Lowest energy at 1 flux quantum per cell in a rectangular lattice with plane group pm

A spinless charge in the infinite plane has H = (−i∇ − A)² + V, with

V = −0.1 C₁ − 0.1 C₂ − 0.05 C₃
C₁ = cos y
C₂ = cos x cos y
C₃ = cos x sin y

The coordinates are the phases bᵢ·r of the cell's reciprocal basis, so ∇² = ∂x² + 1.5∂y², with energies in units of ħ²b₁²/2m. Reciprocal vectors G = (h, j) have integer entries, and |G|² = h² + 1.5j². Lengths are in units of 1/b₁. The field B = curl A is uniform, and B times the cell's area is 2π × 1. Bound the bottom E₀ of the spectrum.

Bounds are rounded outwards (lower ones down, upper ones up) unless marked ≈, and the factors exp(−X/2) and √(1 − exp(−X)) below are rounded up. Percentages come from the printed numbers.

The cell's area is 4π²/√1.5, so B ≈ 0.1949242, and without V the Landau levels are (2n + 1)B. Term by term V ≥ −(0.1×1 + 0.1×1 + 0.05×1) = −0.25, and subdividing the cell proves V ≥ v = −0.207. Hence E₀ ≥ B + v ≥ −0.0121. By the diamagnetic inequality, E₀ is also at least its value with no field, which plane waves put above −0.0046. To mix the two, let K = (−i∇ − A)² ≥ B and write H = 0.8K + (0.2K + V). The bracket is at least the bottom of −0.2∇² + V, which plane waves put above −0.0234. So E₀ ≥ 0.8B − 0.0234 ≥ 0.1325, better than either.

Let P project on the lowest Landau level. It turns a wave exp(iG·r) into exp(−X/2) times a unitary, with X = |G|²/2B. These are the waves of V and V²:

wave | G² | sum of coefficients' sizes ≤ | X | exp(−X/2) ≤
C₁ | 1.5 | 1 | 3.848 | 0.147
C₂ | 2.5 | 1 | 6.41 | 0.041
C₃ | 2.5 | 1 | 6.41 | 0.041
C₄ = cos x | 1 | 1 | 2.565 | 0.278
C₅ = cos 2x | 4 | 1 | 10.3 | 0.006
C₆ = cos 2y | 6 | 1 | 15.4 | 0.001
C₇ = sin 2y | 6 | 1 | 15.4 | 0.001
C₈ = cos x cos 2y | 7 | 1 | 18.0 | 0.001
C₉ = cos x sin 2y | 7 | 1 | 18.0 | 0.001
C₁₀ = cos 2x cos 2y | 10 | 1 | 25.7 | 0.001
C₁₁ = cos 2x sin 2y | 10 | 1 | 25.7 | 0.001

So ‖PVP‖ ≤ 0.1×0.147 + 0.1×0.041 + 0.05×0.041 = 0.02085. Each wave leaks out of the level with amplitude √(1 − exp(−X)), so the squared coupling to higher levels is at most (0.1×0.99 + 0.1×1 + 0.05×1)² ≤ 0.0621. It's also at most ‖PV²P‖, and
V² = 0.008125 + 0.01 C₄ + 0.003125 C₅ + 0.006875 C₆ + 0.0025 C₇ + 0.01 C₈ + 0.005 C₉ + 0.001875 C₁₀ + 0.0025 C₁₁
makes that at most 0.008125 + 0.01×0.278 + 0.003125×0.006 + 0.006875×0.001 + 0.0025×0.001 + 0.01×0.001 + 0.005×0.001 + 0.001875×0.001 + 0.0025×0.001 ≤ 0.0110. The two blocks of H are at least B − 0.02085 ≥ 0.17407 and 3B + v ≥ 0.37777. The 2×2 matrix with that diagonal and squared coupling 0.011 gives E₀ ≥ 0.1297, which is no improvement. From above, the level's Gaussian state damps each wave by exp(−X). Centred at (0, 0)π, where C₁ ≈ 1.00, C₂ ≈ 1.00 and C₃ ≈ 0, it gives E₀ ≤ 0.1927.

The unitaries for (1, 0) and (0, 1) commute up to exp(±2πi × 1), so they reduce to plain phases exp(iθ₁) and exp(iθ₂). Now let P keep N levels. At each θ, Ritz's method gives an upper bound. Any E < (2N + 1)B + v is a lower one if no eigenvalue falls below it on subtracting [PV²P − (PVP)²]/[(2N + 1)B + v − E] (Schur). The best state's energy is stationary in θ, so a grid of half-spacing δ misses it by at most ½Σ|V(G)|(|h| + |j|)²δ² ≈ 0.274δ², an allowance that the lower bounds include.

N | (2N + 1)B + v | E₀ ≥ | E₀ ≤ | width/(B − E₀) | allowance for θ | time
1 | 0.38 | 0.1380 | 0.1763 | 171% | 0.00093 | 0.4 s
2 | 0.77 | 0.1661 | 0.1762 | 45% | 0.00010 | 1.8 s
4 | 1.55 | 0.1711 | 0.1736 | 11% | 1.1×10⁻⁵ | 1.9 s
8 | 3.11 | 0.17237 | 0.17335 | 4.4% | 1.1×10⁻⁵ | 1.9 s
32 | 12.46 | 0.172503 | 0.172515 | 0.054% | 1.1×10⁻⁵ | 3.6 s

So 0.172503 ≤ E₀ ≤ 0.172515, and the lattice lowers the energy by between 0.022409 and 0.022422. The lowest level's upper bound alone finds 83% of the proved 0.022409. At other fields:

flux quanta | B | E₀ | B − E₀
0 | 0 | [−0.0046, −0.0045] | [0.0045, 0.0046]
1 | 0.1949242 | [0.172503, 0.172515] | [0.022409, 0.022422]
2 | 0.38985 | [0.3462, 0.3464] | [0.0434, 0.0437]